Exactly solvable pieces for the SU(3) Heisenberg model on the frustrated bilayer honeycomb lattice, J = (1, 2/3, 1)

SU(3) spins, each with three colours, sit on the infinite frustrated bilayer honeycomb lattice. Its 2D cell has four sites (A1 to A4), and A4(−1,0) is A4 shifted by (−1,0) cells. Each cell's 14 bonds form three symmetry classes:
class 1, J₁ = 1: A1–A4, A1–A4(−1,0), A1–A4(0,−1), A2–A3, A2–A3(1,0), A2–A3(0,1) (in a layer, making separate nets)
class 2, J₂ = 2/3: A1–A3, A2–A4 (rungs, making dimers)
class 3, J₃ = 1: A1–A2, A1–A2(−1,0), A1–A2(0,−1), A3–A4, A3–A4(−1,0), A3–A4(0,−1) (diagonals between the layers, making separate nets)
H = Σ J Pᵢⱼ counts each bond once, and Pᵢⱼ swaps two sites' colours. Bound the ground-state energy per site, e.

Decimal bounds are rounded outwards (lower ones down, upper ones up). Gaps and percentages come from the printed numbers.

Let pₖ be the mean of ⟨P⟩ over class k. The classes have 3/2, 1/2 and 3/2 bonds per site, so e = (3/2)p₁ + (1/3)p₂ + (3/2)p₃. An operator inequality on a small piece, averaged over its symmetry copies, constrains p₁, p₂ and p₃ in any state. Minimizing e under such constraints gives a lower bound. A piece's sites are numbered as listed. The sum C of all swaps within a set equals Σ (column − row) over the boxes of its Young diagram, which has at most three rows, and subsets' diagrams combine by the Littlewood–Richardson rule. Diagrams are given by row lengths, in the order of the C terms.

Single bonds allow −1 ≤ p₁, p₂, p₃ ≤ 1, so e ≥ −10/3, with the optimum p = (−1, −1, −1).

Stars.
(a) On the six-arm star {A1, A2, A4, A2(−1,0), A2(0,−1), A4(−1,0), A4(0,−1)}, P₁₂+P₁₃+P₁₄+P₁₅+P₁₆+P₁₇ = C(1…7) − C(2…7) has minimum −2, at [3,3,1] [3,3] (C = 1, 3), [4,2,1] [4,2] (C = 3, 5) and [5,1,1] [5,1] (C = 7, 9), and next −1. Its bonds 1–3, 1–6, 1–7 (class 1) and 1–2, 1–4, 1–5 (class 3) give 3p₁ + 3p₃ ≥ −2, which the last optimum's −6 violates.
(b) On the seven-arm star {A1, A2, A3, A4, A2(−1,0), A2(0,−1), A4(−1,0), A4(0,−1)}, P₁₂+P₁₃+P₁₄+P₁₅+P₁₆+P₁₇+P₁₈ = C(1…8) − C(2…8) has minimum −2, at [4,3,1] [4,3] (C = 4, 6), [5,2,1] [5,2] (C = 7, 9) and [6,1,1] [6,1] (C = 12, 14), and next −1. Its bonds 1–4, 1–7, 1–8 (class 1), 1–3 (class 2) and 1–2, 1–5, 1–6 (class 3) give 3p₁ + p₂ + 3p₃ ≥ −2, which the last optimum's −7 violates.
By (a) and (b), e = (1/6)(3p₁ + 3p₃) + (1/3)(3p₁ + p₂ + 3p₃) ≥ −1/3 − 2/3 = −1, now at p = (−2/3, 0, 0).

Simplices gain nothing, as p = (−2/3, 0, 0) still satisfies the one inequality kept for these pieces: 2p₁ + 2p₂ + 2p₃ ≥ −2, from equal weights on the tetrahedron {A1, A2, A3, A4}.

Complete multipartite pieces.
(c) On the complete multipartite graph of 1 + 1 + 6 sites {A1, A3, A2, A4, A2(−1,0), A2(0,−1), A4(−1,0), A4(0,−1)}, the sum of the 13 swaps = C(1…8) − C(3…8) has minimum −3, at [3,3,2] [3,3] (C = 0, 3), [4,2,2] [4,2] (C = 2, 5) and [6,1,1] [6] (C = 12, 15), and next −2. Its six class-1, one class-2 and six class-3 bonds give 6p₁ + p₂ + 6p₃ ≥ −3, which the last optimum's −4 violates.
The new optimum also rests on a piece of an earlier kind.
(d) On the tetrahedron {A1, A2, A3, A4}, P₁₂+P₁₃+P₁₄+P₂₃+P₂₄+P₃₄ = C(1…4) has minimum −2, at [2,1,1], and next 0, at [2,2]. Its bonds 1–4, 2–3 (class 1), 1–3, 2–4 (class 2) and 1–2, 3–4 (class 3) give 2p₁ + 2p₂ + 2p₃ ≥ −2, which the last optimum's −4/3 satisfies.
By (d) and (c), e = (1/20)(2p₁ + 2p₂ + 2p₃) + (7/30)(6p₁ + p₂ + 6p₃) ≥ −1/10 − 7/10 = −4/5, now at p = (−2/5, −3/5, 0).

Pieces with weighted inner bonds.
(e) On the 8-site piece {A1, A3, A2, A4, A2(−1,0), A4(−1,0), A2(0,−1), A4(0,−1)}, 5(P₁₂+P₁₃+P₁₄+P₁₅+P₁₆+P₁₇+P₁₈) + P₂₃+P₂₄+P₂₅+P₂₆+P₂₇+P₂₈+P₃₄+P₅₆+P₇₈ = 5C(1…8) − 4C(2…8) − C(3…8) + C(7,8) + C(5,6) + C(3,4) has minimum −10, at [3,3,2] [3,3,1] [3,3] [1,1] [1,1] [1,1] (C = 0, 1, 3, −1, −1, −1), [4,3,1] [4,3] [3,3] [1,1] [1,1] [1,1] (C = 4, 6, 3, −1, −1, −1) and [4,3,1] [4,3] [4,2] [2] [1,1] [1,1] (C = 4, 6, 5, 1, −1, −1), up to swapping like groups of sites, and next −9. Its six class-1, four class-2 and six class-3 bonds, counted with their weights, give 18p₁ + 8p₂ + 18p₃ ≥ −10, which the last optimum's −12 violates.
By (c) and (e), e = (1/5)(6p₁ + p₂ + 6p₃) + (1/60)(18p₁ + 8p₂ + 18p₃) ≥ −3/5 − 1/6 = −23/30, now at p = (−7/15, −1/5, 0).

Trial states give upper bounds.
A group of n sites, antisymmetrized in n colours, has P = −1 inside. Between groups of n and m sites with s colours in common, ⟨P⟩ = s/(nm).
Colour {A1, A2(0,−1)} with 1,2, {A2, A3} with 1,3, {A4, A3(0,1)} with 2,3, {A1(0,1), A4(−1,1)} with 1,2, {A2(0,1), A3(0,2)} with 1,3 and {A1(0,2), A4(0,2)} with 2,3, and repeat by (1,0) and (1,−3). Then p₁ = (4 × (−1) + 11 × 1/4 + 3 × 1/2)/18 = 1/72, p₂ = 1/4 and p₃ = (2 × (−1) + 16 × 1/4)/18 = 1/9, so e ≤ 13/48 < 0.2709.
Colour {A1, A2, A3} with 1,2,3, {A4, A1(1,0), A3(1,0)} with 1,2,3, {A1(0,1), A2(−1,1), A4(−1,1)} with 1,2,3 and {A2(0,1), A3(0,1), A4(0,1)} with 1,2,3, and repeat by (1,1) and (1,−2). Then p₁ = (4 × (−1) + 14 × 1/3)/18 = 1/27, p₂ = (4 × (−1) + 2 × 1/3)/6 = −5/9 and p₃ = (4 × (−1) + 14 × 1/3)/18 = 1/27, so e ≤ −2/27 < −0.0740.
Random colours have e = 10/9, and the second state gains 32/27 on that.

Each row keeps the pieces above it, except in the last column. Gaps run from the exact fractions above to the −2/27 of the second state, relative to that gain.
pieces added | inequalities kept for these pieces (the strongest for each left side) | e ≥ | gap | e ≥ from these and single bonds
single bonds | 6 | −3.3334 | 275% | −3.3334
stars | 17 | −1.0000 | 78% | −1.0000
simplices | 1 | −1.0000 | 78% | −2.6667
complete multipartite pieces | 5 | −0.8000 | 61% | −0.8182
pieces with weighted inner bonds | 84 | −0.7667 | 58% | −1.0000
The last column also rests on:
  2p₁ + 2p₂ ≥ −2, from equal weights on the square {A1, A2, A3, A4} (opposite corners first)
  2p₂ + 2p₃ ≥ −2, from equal weights on the square {A1, A4, A2, A3} (opposite corners first)
  6p₁ + p₂ + 3p₃ ≥ −3, from weights 1 (1–2, 1–3, 1–4, 1–5, 1–6, 1–7, 1–8, 5–6, 5–7, 5–8) on the 8-site piece {A1, A4, A4(−1,0), A4(0,−1), A3, A2, A2(−1,0), A2(0,−1)}
  3p₁ + p₂ + 6p₃ ≥ −3, from weights 1 (1–2, 1–3, 1–4, 1–5, 1–6, 1–7, 1–8, 5–6, 5–7, 5–8) on the 8-site piece {A1, A2, A2(−1,0), A2(0,−1), A3, A4, A4(−1,0), A4(0,−1)}
  for simplices, e = (7/6)p₁ + (7/6)p₃ + (1/6)(2p₁ + 2p₂ + 2p₃) ≥ −7/6 − 7/6 − 1/3 = −8/3
  for complete multipartite pieces, e = (1/44)(2p₁ + 2p₂) + (1/44)(2p₂ + 2p₃) + (8/33)(6p₁ + p₂ + 6p₃) ≥ −1/22 − 1/22 − 8/11 = −9/11
  for pieces with weighted inner bonds, e = (1/6)(6p₁ + p₂ + 3p₃) + (1/6)(3p₁ + p₂ + 6p₃) ≥ −1/2 − 1/2 = −1
Of the inequalities kept in all rows together, 98 aren't printed above, as no bound in the table needs them.

So −0.7667 ≤ e ≤ −0.0740. The second state leaves slack 26/9 in (c) and 62/9 in (e). Multiplied by 1/5 and 1/60, that is 83% and 17% of the gap of 187/270.

Varying J₃ alone also uses:
  3p₁ ≥ −2, from equal weights on the three-arm star {A1, A4, A4(−1,0), A4(0,−1)}
  3p₁ + p₂ ≥ −2, from equal weights on the four-arm star {A1, A3, A4, A4(−1,0), A4(0,−1)}
  6p₁ + p₂ + 3p₃ ≥ −3, as above
  3p₁ + p₂ + 6p₃ ≥ −3, as above
The bound is then a broken line:
J₃ | optimal p | e ≥
0 to 1/3 | (−2/3, 0, 1/3) | −1 + (1/2)J₃
1/3 to 3/5 | (−1/2, −1/2, 1/6) | −11/12 + (1/4)J₃
3/5 to 1 | (−7/15, −1/5, 0) | −23/30
1 to 4/3 | (0, −1/5, −7/15) | −1/15 − (7/10)J₃
4/3 to 2 | (0, 1, −2/3) | 1/3 − J₃